How much do the electrons of Pm⁴⁴⁺ repel?

Pm⁴⁴⁺ (chlorine-like promethium) has 17 electrons and a fixed nucleus, with H = Σᵢ(−½∇ᵢ² − 61/rᵢ) + W (continuum, nonrelativistic, atomic units), where W sums 1/rᵢⱼ over 136 pairs. Bound ⟨W⟩ and ⟨Σ1/rᵢ⟩ in an exact ground state, of energy E.

Bounds are rounded outwards (lower ones down, upper ones up). The gap and percentages come from the printed numbers.

The Hartree–Fock determinant [Ne] 3s² 3p⁵ ²P° gives E ≤ −7926. So for any number t, a lower bound L on H + tW gives, in the ground state, t⟨W⟩ ≥ L − E ≥ L + 7926. Smearing the 17 electrons to Gaussians of width s lowers their repulsion, and their difference from a screening charge (charges q shaped like exp(−r²/a²)) has a positive Coulomb energy. Dropping that square gives Onsager's inequality W ≥ Σᵢu(rᵢ) − D, with u(r) = maxₛ[Σq erf(r/√(a² + s²))/r − 1/(√(2π)s)] and D = ΣΣqq′/√(π(a² + a′²)). That leaves independent electrons, whose lowest levels we add up. At t = 0, (q, a) = (1.9, 0.025), (6.5, 0.073), (8.5, 0.21) gives D ≤ 972.94 (the unrounded sum of self-energies near 57.6, 231, 137 and cross terms near 181, 86.2, 280). At a few radii, with one term for each Gaussian and the smeared electron's self-energy last, adding the terms as rounded:

r | best s | u(r) | screened charge 61 − ru
0.01 | 0.016 | 70 + 98 + 46 − 25 = 189 | 59.1
0.02 | 0.018 | 61 + 95 + 45 − 22 = 179 | 57.4
0.05 | 0.028 | 35.7 + 82.4 + 44.4 − 14.2 = 148.3 | 53.6
0.1 | 0.046 | 18.9 + 58.4 + 41.6 − 8.7 = 110.2 | 50.0
0.2 | 0.086 | 9.5 + 32.1 + 33.5 − 4.6 = 70.5 | 46.9
0.5 | 0.23 | 3.79 + 12.96 + 16.61 − 1.73 = 31.63 | 45.2

Lower bounds on the filled levels of −½∇² − 61/r + u are 1s² −1686.55, 2s² −351.20, 2p⁶ −340.87, 3s² −138.03, 3p⁵ −133.98, so E ≥ −7066.68 − 972.94 ≥ −8040. That gap, 114 or 1.4% of the upper bound's size, gets divided by t, so t can't be small, while a large t distorts the atom.

The ground state's kinetic energy is |E| (virial theorem), so rescaling it gives the sharper 2|E| − t⟨W⟩ ≤ 2√(|E||L|). As |E| − √(|E||L|) grows with |E| here, 7926 may stand for |E|. The table shows both versions.

t | L | ⟨W⟩, plain | ⟨W⟩, rescaled
−1 | −8890 | ≤ 964 | ≤ 937
−0.95 | −8845 | ≤ 968 | ≤ 941
−0.7 | −8627 | ≤ 1002 | ≤ 981
−0.5 | −8455 | ≤ 1058 | ≤ 1041
−0.2 | −8204 | ≤ 1390 | ≤ 1379
0.3 | −7801 | ≥ 416 | ≥ 418
0.7 | −7493 | ≥ 618 | ≥ 627
1 | −7271 | ≥ 655 | ≥ 669
1.5 | −6917 | ≥ 672 | ≥ 695
2 | −6586 | ≥ 670 | ≥ 700
3 | −5998 | ≥ 642 | ≥ 687

At t = −1, the repulsion is gone, and L = −61²(2/2 + 8/8 + 7/18). Hence ⟨W⟩ ≤ 2(7926 − √(7926 × 8890))/(−1) ≤ 937.

At t = 2, with u and D multiplied by 3, (q, a) = (2, 0.027), (6.9, 0.089), (7.9, 0.31) gives 3D ≤ 2304.79 (the unrounded sum of self-energies near 177, 640, 241 and cross terms near 502, 172, 572) and, per electron, the lower bounds 1s² −1416.11, 2s² −172.74, 2p⁶ −149.04, 3s² −34.63, 3p⁵ −27.98, so H + tW ≥ −4281.10 − 2304.79 ≥ −6586. Hence ⟨W⟩ ≥ 2(7926 − √(7926 × 6586))/2 ≥ 700.

So 700 ≤ ⟨W⟩ ≤ 937, around the determinant's 913. The width is 26% of that value and 2.1 times the energy gap, and rescaling removed 19% of the plain interval. The virial theorem also gives 61⟨Σ1/rᵢ⟩ = ⟨W⟩ + 2|E|, so ⟨Σ1/rᵢ⟩ is between (700 + 15852)/61 ≥ 271.3 and (937 + 16080)/61 ≤ 279.0. The determinant has 2 × 60.47 + 2 × 14.21 + 6 × 14.17 + 2 × 5.83 + 5 × 5.76 ≈ 274.8, subshell by subshell. The ratio of repulsion to nuclear attraction, ⟨W⟩/(⟨W⟩ + 2|E|), lies between 0.041 and 0.056.